The order of the low levels of He₂H₃⁵⁺ (regular pentagon, R = 1.5 bohr)

Two electrons move in the continuum around fixed nuclei: He(1), He(2), H(1), H(2) and H(3) go round a regular pentagon of side R, where R = 1.5. In atomic units Ĥ = h₁ + h₂ + 1/r₁₂, with h = −∇²/2 − 2/r_He(1) − 2/r_He(2) − 1/r_H(1) − 1/r_H(2) − 1/r_H(3). Energies omit the nuclear repulsion, 2·1/1.5 + 2·2/1.5 + 4/1.5 + 1/2.427 + 4·2/2.427 ≈ 10.375. The point group is C2v, with He(1) at (0, 0.75, −0.74), H(1) at (0, −1.21, 0.69) and H(2) at (0, 0, 1.57) and the others placed by symmetry. Levels are numbered 1¹A₁, 2¹A₁, … in each sector. How much of their order can be proved?

Bounds are rounded outwards (lower ones down, upper ones up). Gaps come from the printed numbers.

The states of h below −1.61 are counted by the eigenvalues above 1 of its Birman–Schwinger kernel. Expanding that in 1425 Sturmians, with a bound on the rest, shows that eigenvalue number 16 is at most 0.975, so there are only 15: 7×a₁ + 4×b₂ + 3×b₁ + a₂. Gaussian orbitals |i⟩ approximate those, and 3×b₂ + 5×a₁ + a₂ + b₁ more allow for correlation. Bounds on their residuals prove h ≥ Σ eᵢ|i⟩⟨i| − 1.61(1 − P), where P projects on all 25. These are the main ones used below, with their radius about the centre of charge, their mean inverse distance from each kind of centre (which shows where they sit) and their e:

orbital | √⟨r²⟩ | ⟨1/r_He(1)⟩ | ⟨1/r_H(1)⟩ | ⟨1/r_H(2)⟩ | e
1a₁ | 1.15 | 1.35 | 0.58 | 0.46 | −5.192
1b₂ | 1.32 | 1.38 | 0.60 | 0.43 | −4.352
2a₁ | 1.49 | 0.64 | 0.81 | 0.96 | −3.721
2b₂ | 1.73 | 0.66 | 0.93 | 0.62 | −2.984
1b₁ | 1.6 | 0.68 | 0.53 | 0.47 | −2.939
3a₁ | 1.9 | 0.58 | 0.62 | 0.90 | −2.623
4a₁ | 2.0 | 0.65 | 0.55 | 0.45 | −2.555

Without repulsion a configuration has its bare energy, the sum of its e. A state with an electron outside P is only known to lie above −5.192 − 1.61 = −6.802, a ceiling on every bound from these orbitals. Bazley's projection restores part of the repulsion: by Cauchy–Schwarz, 1/r₁₂ is at least the operator that is (Q r₁₂ Q)⁻¹ on a set Q of configurations and 0 elsewhere, so that replacement lowers every level. Here Q holds all 625 products, and the true Ĥ in the same space gives upper bounds (23 s). Each gap is relative to the level's distance below the one-electron ion at −5.190.

level | leading configuration (uncertified) | its bare energy | lower | upper | gap
1¹A₁ | (1a₁)² 95% | −5.192 − 5.192 = −10.384 | −9.499 | −9.453 | 1.1%
1³B₂ | 1a₁ 1b₂ 99% | −5.192 − 4.352 = −9.544 | −8.932 | −8.918 | 0.38%
1¹B₂ | 1a₁ 1b₂ 92% | −5.192 − 4.352 = −9.544 | −8.484 | −8.390 | 2.9%
1³A₁ | 1a₁ 2a₁ 98% | −5.192 − 3.721 = −8.913 | −8.387 | −8.377 | 0.31%
2¹A₁ | 1a₁ 2a₁ 93% | −5.192 − 3.721 = −8.913 | −8.292 | −8.266 | 0.85%
3¹A₁ | (1b₂)² 87% | −4.352 − 4.352 = −8.704 | −7.867 | −7.792 | 2.9%
2¹B₂ | 1a₁ 2b₂ 58% | −5.192 − 2.984 = −8.176 | −7.693 | −7.680 | 0.52%
2³B₂ | 1a₁ 2b₂ 87% | −5.192 − 2.984 = −8.176 | −7.665 | −7.649 | 0.65%
1³B₁ | 1a₁ 1b₁ 98% | −5.192 − 2.939 = −8.131 | −7.565 | −7.541 | 1.0%
3³B₂ | 1b₂ 2a₁ 87% | −4.352 − 3.721 = −8.073 | −7.529 | −7.514 | 0.65%
1¹B₁ | 1a₁ 1b₁ 94% | −5.192 − 2.939 = −8.131 | −7.488 | −7.440 | 2.1%
3¹B₂ | 1b₂ 2a₁ 55% | −4.352 − 3.721 = −8.073 | −7.387 | −7.317 | 3.3%
2³A₁ | 1a₁ 3a₁ 96% | −5.192 − 2.623 = −7.815 | −7.322 | −7.304 | 0.85%
4¹A₁ | 1a₁ 3a₁ 90% | −5.192 − 2.623 = −7.815 | −7.276 | −7.240 | 1.8%
3³A₁ | 1a₁ 4a₁ 96% | −5.192 − 2.555 = −7.747 | −7.221 | −7.202 | 0.94%
5¹A₁ | 1a₁ 4a₁ 91% | −5.192 − 2.555 = −7.747 | −7.143 | −7.096 | 2.5%

The same calculation puts every other level at −6.912 or above, so exactly 9·1 + 7·3 = 30 states lie lower, counting each level's spin and spatial degeneracy. The proved order is 1¹A₁ < 1³B₂ < 1¹B₂ < 1³A₁ < 2¹A₁ < 3¹A₁ < 2¹B₂ < 2³B₂ < 1³B₁ < 3³B₂ < 1¹B₁ < {3¹B₂, 2³A₁} < 4¹A₁ < 3³A₁ < 5¹A₁, with overlapping enclosures in braces. Repulsion puts 3³B₂ below 1¹B₁, although 1b₂ 2a₁ starts 0.058 above 1a₁ 1b₁.

Separate Temple–Lehmann bounds with correlated Gaussians narrow 1¹A₁ to [−9.4577149, −9.4576552], 1³B₂ to [−8.9196673, −8.9196265], 1¹B₂ to [−8.401667, −8.401454], 2³B₂ to [−7.6561, −7.6519] and 3³B₂ to [−7.5210, −7.5160].

Where one configuration makes up at least half of both a triplet and a singlet of the same symmetry, the best of these enclosures test Hund's rule. The means are those of the pure configuration in each spin:

configuration | levels | ⟨r₁₂⟩ | ⟨1/r₁₂⟩ | singlet − triplet | lower level
1a₁ 1b₂ | 1³B₂, 1¹B₂ | 1.77, 1.06 | 0.637, 1.29 | [0.5179595, 0.5182133] | triplet
1a₁ 2a₁ | 1³A₁, 2¹A₁ | 2.05, 1.82 | 0.552, 0.711 | [0.085, 0.121] | triplet
1a₁ 2b₂ | 2³B₂, 2¹B₂ | 2.09, 2.05 | 0.552, 0.651 | [−0.0411, −0.0239] | singlet
1a₁ 1b₁ | 1³B₁, 1¹B₁ | 1.89, 1.68 | 0.613, 0.757 | [0.053, 0.125] | triplet
1b₂ 2a₁ | 3³B₂, 3¹B₂ | 2.05, 2.01 | 0.557, 0.641 | [0.1290, 0.2040] | triplet
1a₁ 3a₁ | 2³A₁, 4¹A₁ | 2.20, 2.13 | 0.533, 0.617 | [0.028, 0.082] | triplet
1a₁ 4a₁ | 3³A₁, 5¹A₁ | 2.09, 1.99 | 0.571, 0.713 | [0.059, 0.125] | triplet